Inner projections for two electrons on a 3-sphere

Two electrons on the surface of a 3-sphere in ℝ⁴ have H = −½(∇₁² + ∇₂²) + V, with V = 1/r along the chord r, for unit radius. For a radius of 1 bohr the energy is E hartree. E is the second level of symmetry ³Dᵉ, whose states are functions of r times x₁y₁ − x₂y₂.

Bounds are rounded outwards (lower ones down, upper ones up). Gaps come from the printed numbers.

Write the state as f(r) times the free state with orbital momenta 0 and 2. On f, H = 4 + K + V, and means ⟨…⟩ have the weight r⁴(4 − r²)^(3/2) on [0, 2]. Here Krᵏ = ¼k(k + 8) rᵏ − k(k + 3) rᵏ⁻², so Kr = −4/r + (9/4)r and Kr² = −10 + 5r². Its levels are 0, 5, 12, 21, … ⟨Krᵏ⟩ = 0 and ⟨r⟩ = μ = (4096/945)/π ≈ 1.379680 give ⟨r⁻¹⟩ = (9/16)μ, ⟨r²⟩ = 2, ⟨r³⟩ = (24/11)μ, ⟨r⁴⟩ = 14/3 and ⟨r⁵⟩ = (768/143)μ.

Schwarz's inequality gives V ≥ |g⟩⟨g|/⟨g²/V⟩ for any g. Choosing g = (K − ε)f makes this weaker repulsion solvable: it lifts as many of K's levels above ε as the quadratic form G = ⟨fg⟩ + ⟨g²/V⟩ has negative directions. Try f = 1 − (1/2)r², with Kf = 5 − (5/2)r² and 1/V = r:
⟨f²⟩ = ⟨1 − r² + (1/4)r⁴⟩ = 1 − 2 + 7/6 = 1/6
⟨rf²⟩ = ⟨r − r³ + (1/4)r⁵⟩ = μ − (24/11)μ + (192/143)μ = (23/143)μ.
So G ≈ 0.22191(ε − 5)² − 0.16667(ε − 5), negative from 5.000 to 5.751. Hence E − 4 ≥ 5.751.

At ε = 5.88, one of two levels must be lifted:
f = 1 + 0.467r − 0.812r²
g = −1.868/r + 2.24 − 1.69521r + 0.71456r²
⟨fg⟩ ≈ ⟨−1.868/r + 1.367644 + 0.867686r − 1.8959831r² + 1.71021r³ − 0.58022272r⁴⟩ ≈ −0.236506
⟨g²/V⟩ ≈ ⟨3.489424/r − 8.36864 + 11.350905r − 10.264137r² + 6.0749657r³ − 2.4226585r⁴ + 0.51059599r⁵⟩ ≈ 0.236307.
G ≈ −0.000199 < 0, so E − 4 ≥ 5.88. Bazley's projection on 2, 3, 4, 8 and 16 of K's eigenfunctions gives 5.797, 5.861, 5.8765, 5.88528 and 5.886182.

Building f from the first n of 1, r, r², …, with Rayleigh–Ritz in the same, encloses E − 4. Gaps are relative to V's shift of this level, about 0.886.
n | lower | upper | gap | time
3 | 5.8807 | 5.8867 | 0.68% | 10 ms
4 | 5.886234 | 5.886267 | 0.0037% | 20 ms
6 | 5.8862650323 | 5.8862650409 | 9.7×10⁻⁷% | 20 ms
So 9.8862650323 ≤ E ≤ 9.8862650409.